Critical couplings of the finite-range well 1 − r⁴ in two dimensions, from Birman–Schwinger traces

In the continuum in two dimensions, H = −∇² − g v(r) (ħ = 1, mass ½), with v(r) = 1 − r⁴ for r < 1 and v = 0 beyond. Bound states with |m| = 1 appear at couplings g₁ < g₂ < …. Bound the first two from the sums Tₙ = Σⱼ gⱼ⁻ⁿ, then repeat for |m| = 2 and for |m| = 3.

Bounds are rounded outwards (lower ones down, upper ones up). Percentages come from the printed numbers.

At zero energy the radial function is r f, with f″ + 3f′/r = −g v f and f(0) = 1. It joins 1/r at r = 1 when the Jost function D(g) = f(1) + f′(1)/2 vanishes. In f = Σ(−g)ⁿfₙ, with f₀ = 1, the step from v fₙ to fₙ₊₁ turns r^p into r^(p+2)/((p + 2)(p + 4)). With D = Σ(−g)ⁿdₙ, so that dₙ₊₁ = ∫₀¹ r v fₙ dr/2:

v f₀ = 1 − r⁴
f₁ = r²/8 − r⁶/48
d₁ = 1/4 − 1/12 = 1/6 ≈ 0.1666667
v f₁ = r²/8 − 7r⁶/48 + r¹⁰/48
f₂ = r⁴/192 − 7r⁸/3840 + r¹²/8064
d₂ = 1/64 − 7/768 + 1/1152 = 17/2304 ≈ 0.007378472
v f₂ = r⁴/192 − 9r⁸/1280 + 157r¹²/80640 − r¹⁶/8064
f₃ = r⁶/9216 − 3r¹⁰/51200 + 157r¹⁴/18063360 − r¹⁸/2903040
d₃ = 1/2304 − 9/25600 + 157/2257920 − 1/290304 = 7547/50803200 ≈ 0.0001485536
d₄ ≈ 1.703097×10⁻⁶, d₅ ≈ 1.259177×10⁻⁸, d₆ ≈ 6.498809×10⁻¹¹

Decimals are shown rounded, and later steps use unrounded values. D is the determinant Π(1 − g/gⱼ) of a positive kernel, so T₁ = d₁, T₂ = d₁T₁ − 2d₂, and so on by Newton's identities:

T₂ = 1/36 − 17/1152 = 5/384 ≈ 0.01302083
T₃ = 5/2304 − 17/13824 + 7547/16934400 = 163/117600 ≈ 0.001386054
T₄ = 163/705600 − 85/884736 + 7547/304819200 − 132899/19508428800 = 6763/44236800 ≈ 0.0001528818
T₅ ≈ 0.00001696673, T₆ ≈ 1.885191×10⁻⁶

Positivity means Tₙ^(−1/n) < g₁ < Tₙ₋₁/Tₙ. By Bonferroni's inequalities, the first zero of D cut off at order n is a lower bound for odd n and an upper one for even n. A validated node count gives 8.9973164 < g₁ < 8.9973165, and brackets give each printed bound's relative error, from the middle of that interval.

n | Tₙ^(−1/n) | Tₙ₋₁/Tₙ | zero at order n
1 | 6.00 (33%) | none | 6.00 (33%)
2 | 8.76 (2.6%) | 12.80 (42%) | none
3 | 8.968 (0.33%) | 9.40 (4.5%) | 8.84 (1.7%)
4 | 8.9931 (0.047%) | 9.067 (0.77%) | 9.009 (0.13%)
5 | 8.99664 (0.0075%) | 9.011 (0.15%) | 8.99680 (0.0057%)
6 | 8.99720 (0.0013%) | 9.0001 (0.031%) | 8.997334 (0.00020%)

Four traces also define a 2×2 Ritz problem, (T₁ − gT₂)(T₃ − gT₄) = (T₂ − gT₃)², or g² − 106.9438g + 884.4028 = 0. Its roots G₁ ≈ 9.0327 and G₂ ≈ 97.911 give g₁ ≤ 9.033, 2.0 times closer than T₃/T₄, and g₂ ≤ 98.0. Taking G₂⁻⁴ ≈ 1.09×10⁻⁸ out of T₄ raises that trace's bound from 8.99313 to g₁ ≥ 8.99329, which removes 3.8% of its error. Taking G₁⁻² ≈ 0.012256 out of T₂ gives g₂ ≥ 36.1, which is 17% below the node count's g₂ ≈ 43.684.

For |m| = 2, the divisor is (p + 2)(p + 6) and D = f(1) + f′(1)/4:
v f₀ = 1 − r⁴
f₁ = r²/12 − r⁶/60
d₁ = 1/8 − 1/24 = 1/12 ≈ 0.08333333
v f₁ = r²/12 − r⁶/10 + r¹⁰/60
f₂ = r⁴/384 − r⁸/960 + r¹²/11520
d₂ = 1/192 − 1/320 + 1/2880 = 7/2880 ≈ 0.002430556
v f₂ = r⁴/384 − 7r⁸/1920 + 13r¹²/11520 − r¹⁶/11520
f₃ = r⁶/23040 − r¹⁰/38400 + 13r¹⁴/2903040 − r¹⁸/4561920
d₃ = 1/9216 − 7/76800 + 13/645120 − 1/829440 = 527/14515200 ≈ 0.00003630677
d₄ = 10117/30656102400
T₂ = 1/144 − 7/1440 = 1/480 ≈ 0.002083333
T₃ = 1/5760 − 7/34560 + 527/4838400 = 43/537600 ≈ 0.00007998512
T₄ = 43/6451200 − 7/1382400 + 527/174182400 − 10117/7664025600 = 1207/364953600 ≈ 3.307270×10⁻⁶
Then g² − (9353680/42277)g + 4720.865 = 0, so 23.450 ≤ g₁ ≤ 23.93 and, from T₂, 54.5 ≤ g₂ ≤ 198.

For |m| = 3, the divisor is (p + 2)(p + 8) and D = f(1) + f′(1)/6:
v f₀ = 1 − r⁴
f₁ = r²/16 − r⁶/72
d₁ = 1/12 − 1/36 = 1/18 ≈ 0.05555556
v f₁ = r²/16 − 11r⁶/144 + r¹⁰/72
f₂ = r⁴/640 − 11r⁸/16128 + r¹²/15552
d₂ = 1/384 − 11/6912 + 1/5184 = 25/20736 ≈ 0.001205633
v f₂ = r⁴/640 − 181r⁸/80640 + 325r¹²/435456 − r¹⁶/15552
f₃ = r⁶/46080 − 181r¹⁰/12902400 + 65r¹⁴/24385536 − r¹⁸/6718464
d₃ = 1/23040 − 181/4838400 + 325/36578304 − 1/1679616 = 58777/4115059200 ≈ 0.00001428339
d₄ ≈ 1.073408×10⁻⁷
T₂ = 1/324 − 25/10368 = 7/10368 ≈ 0.0006751543
T₃ = 7/186624 − 25/373248 + 58777/1371686400 = 1147/85730400 ≈ 0.00001337915
T₄ ≈ 7.432862×10⁻⁷ − 8.139881×10⁻⁷ + 7.935217×10⁻⁷ − 4.293632×10⁻⁷ ≈ 2.934566×10⁻⁷
Then g² − 380.1033g + 15028.82 = 0, so 42.96 ≤ g₁ ≤ 44.9 and, from T₃, 76 ≤ g₂ ≤ 336.

In these two cases node counts give g₁ ≈ 23.522 and 43.309, and g₂ ≈ 71.640 and 104.69, so g₂/g₁ goes from 4.86 to 3.05 and 2.42. Bargmann's 1/T₁ now falls short of g₁ by 49% and 58%, and T₂^(−1/2) by 6.9% and 11%. These intervals don't order the second |m| = 1 level and the first |m| = 3 level, which the node count puts at g ≈ 43.684 and 43.309.